²⁹Na in the d5/2–s1/2–d3/2 shell model with pairing and quadrupole forces, spin 1/2

²⁹Na is modelled as three protons and ten neutrons outside an inert ¹⁶O core, in the finite basis of the orbits 0d5/2, 1s1/2 and 0d3/2 at ε = 0, 0.9 and 5.1 MeV. They interact only through isovector pairing of time-reversed states, with G = 0.8 MeV (so that a J = 0 pair in one orbit gains (j + ½)G), and the force −0.2 MeV·(r₁r₂/b²)² P₂(cos θ₁₂) between distinct nucleons, for oscillator orbitals of length b. Bound E, the lowest of the 199 levels with spin I = 1/2.

Bounds are rounded outwards (lower ones down, upper ones up). Gaps come from the printed numbers, and each set of other percentages is rounded to sum to 100%, counting any unlisted rest.

Diagonal elements of the interaction V, in MeV:
d5/2–d5/2, J = 0…5: −2.96, −0.37, −0.06, 0.23, 0.28, −0.20
d5/2–s1/2, J = 2, 3: 0.08, −0.40 (T = 0) and −0.08, 0.40 (T = 1)
d5/2–d3/2, J = 1…4: −0.43, 0.15, 0.22, −0.20 (T = 0) and −0.35, −0.04, 0.40, −0.08 (T = 1)
s1/2–s1/2, J = 0, 1: −0.80, 0
s1/2–d3/2, J = 1, 2: −0.40, −0.08 (T = 0) and 0.40, 0.08 (T = 1)
d3/2–d3/2, J = 0…3: −2.09, −0.10, 0.29, −0.10
Between J = 0 pairs in d5/2, s1/2, d3/2, V ≈ [−2.96, −2.08, −2.13; −2.08, −0.80, −1.70; −2.13, −1.70, −2.09].

Average over all determinants of protons (d5/2)³, neutrons (d5/2)⁶ (s1/2)² (d3/2)². Pair counts times means of the unrounded V, isospin 0 then 1, are 10.5·(−0.080) + 25.5·(−0.048) for d5/2–d5/2, 3·(−0.200) + 15·0.200 for d5/2–s1/2, 3·(−0.035) + 15·0.035 for d5/2–d3/2, 1·(−0.800) for s1/2–s1/2, 4·0.200 for s1/2–d3/2 and 1·(−0.103) for d3/2–d3/2. With Σε = 12, this centroid, taken without regard to spin, is 12.65.

H is the sum over 78 pairs of V + (ε₁ + ε₂)/12, whose lowest eigenvalues, with their (J, T), are at least −5.790 (0, 1), −1.073 (1, 0), −0.828 (3, 0) and −0.712 (2, 1). So E ≥ 78·(−5.790) ≥ −451.62. By Sasaki's bound one pair state holds at most (13 − 1)/2 = 6 pairs, so filling the multiplets gives E ≥ 18·(−5.790) + 18·(−1.073) + 42·(−0.828) ≥ −158.31.

Minimizing ⟨H⟩ over two-body density matrices that obey necessary conditions gives a lower bound. Coupled to good angular momentum, the matrix has 63 entries, with ⟨I²⟩ = 3/4 and ⟨T²⟩ ≥ 63/4. D, Q and G require ⟨O†O⟩ ≥ 0 for O = aa, a†a† and a†a, and T1 and T2 require ⟨O†O + OO†⟩ ≥ 0 for a†a†a† and a†a†a, in blocks labelled by the rank and isospin of O. Where a row's optimum clearly violates a block not yet imposed, one is named. The last row gives up isospin averaging, to fix exactly Z = 3 valence protons.
conditions | blocks, largest size | E ≥ | gap | violated eigenvalue | time
D | 10, 5 | −258.82 | 4881% | G(1, 0): −12 | 30 ms
DQ | 20, 5 | −171.65 | 3282% | G(1, 0): −4.5 | 40 ms
DG | 22, 8 | −5.46 | 232% | Q(3, 0): −0.20 | 60 ms
DQG | 32, 8 | −2.60 | 180% | T2(3/2, 1/2): −0.20 | 70 ms
+T1 | 45, 22 | −0.01 | 132% | T2(3/2, 1/2): −0.085 | 0.1 s
+T2 | 60, 66 | 2.29 | 90% | – | 0.8 s
+sharp Z | 64, 130 | 3.64 | 65% | – | 13 s
From above, diagonalization (1,935 states, 0.4 s) gives 7.20. So 3.64 ≤ E ≤ 7.20 MeV, with the lower bound from the +sharp Z row, whose own certificate isn't printed. Gaps to that upper bound are shares of 5.45 MeV, the trial state's gain below the centroid.

In the trial state, the DQG certificate's squares make up its gap of 9.80 MeV (G 70%, Q 27%, D 3%). Of its 12 G blocks, these matter most. Listed, from unrounded values, are the lowest eigenvalue at the DQ optimum, the MeV lost if the block is dropped, its squares' value in the trial state, and the main transitions in its leading square (where that is well determined).
block | eigenvalue | loss | value | transitions
(1, 0) | −4.50 | 9.9 | 1.01 | 84% d3/2→d5/2, 5% d5/2→d5/2
(3, 0) | −3.01 | 9.7 | 1.78 | 30% s1/2→d5/2, 24% d5/2→d5/2, 21% d3/2→d5/2
(2, 0) | −3.69 | 5.2 | 1.83 | 72% d3/2→d5/2, 12% d5/2→d5/2, 5% d3/2→s1/2
(4, 0) | −1.82 | 1.6 | 0.16 | 86% d3/2→d5/2, 13% d5/2→d3/2
(5, 0) | −1.05 | 1.1 | 0.06 | 100% d5/2→d5/2
(1, 1) | −1.37 | 0.54 | 1.98 | 50% d3/2→d5/2, 28% s1/2→s1/2, 9% d5/2→d5/2
(0, 0) | 2.58 | 0.086 | 0.06 | –

The orbits' occupations (uncertified), and the number of pairs in the fullest J = 0 isotriplet:
optimum | d5/2 | s1/2 | d3/2 | pairs
DQ | 7.00 | 2.00 | 4.00 | 32.99
DQG | 7.44 | 2.15 | 3.40 | 3.16
+T1 | 7.71 | 2.39 | 2.90 | 3.08
+T2 | 8.18 | 2.35 | 2.47 | 2.72
diagonalization | 7.84 | 2.82 | 2.33 | 2.39

The lowest level of each of these spins, with the same H, has these two lower bounds and upper bound:
I | DQG | +T2, proton number fixed exactly | E ≤
1/2 | −2.60 | 3.64 | 7.20
3/2 | −2.40 | 4.06 | 8.43
5/2 | −2.08 | 4.85 | 6.48
7/2 | −1.60 | 6.06 | 9.58
9/2 | −0.96 | 7.68 | 9.65
11/2 | −0.11 | 9.72 | 13.43
13/2 | 1.02 | 12.22 | 13.51
These figures can't order I = 1/2, 3/2 or 7/2 against I = 5/2. Above the I = 5/2 level, I = 9/2 lies at 1.20 to 4.80, I = 11/2 lies at 3.24 to 8.58 and I = 13/2 lies at 5.74 to 8.66 MeV.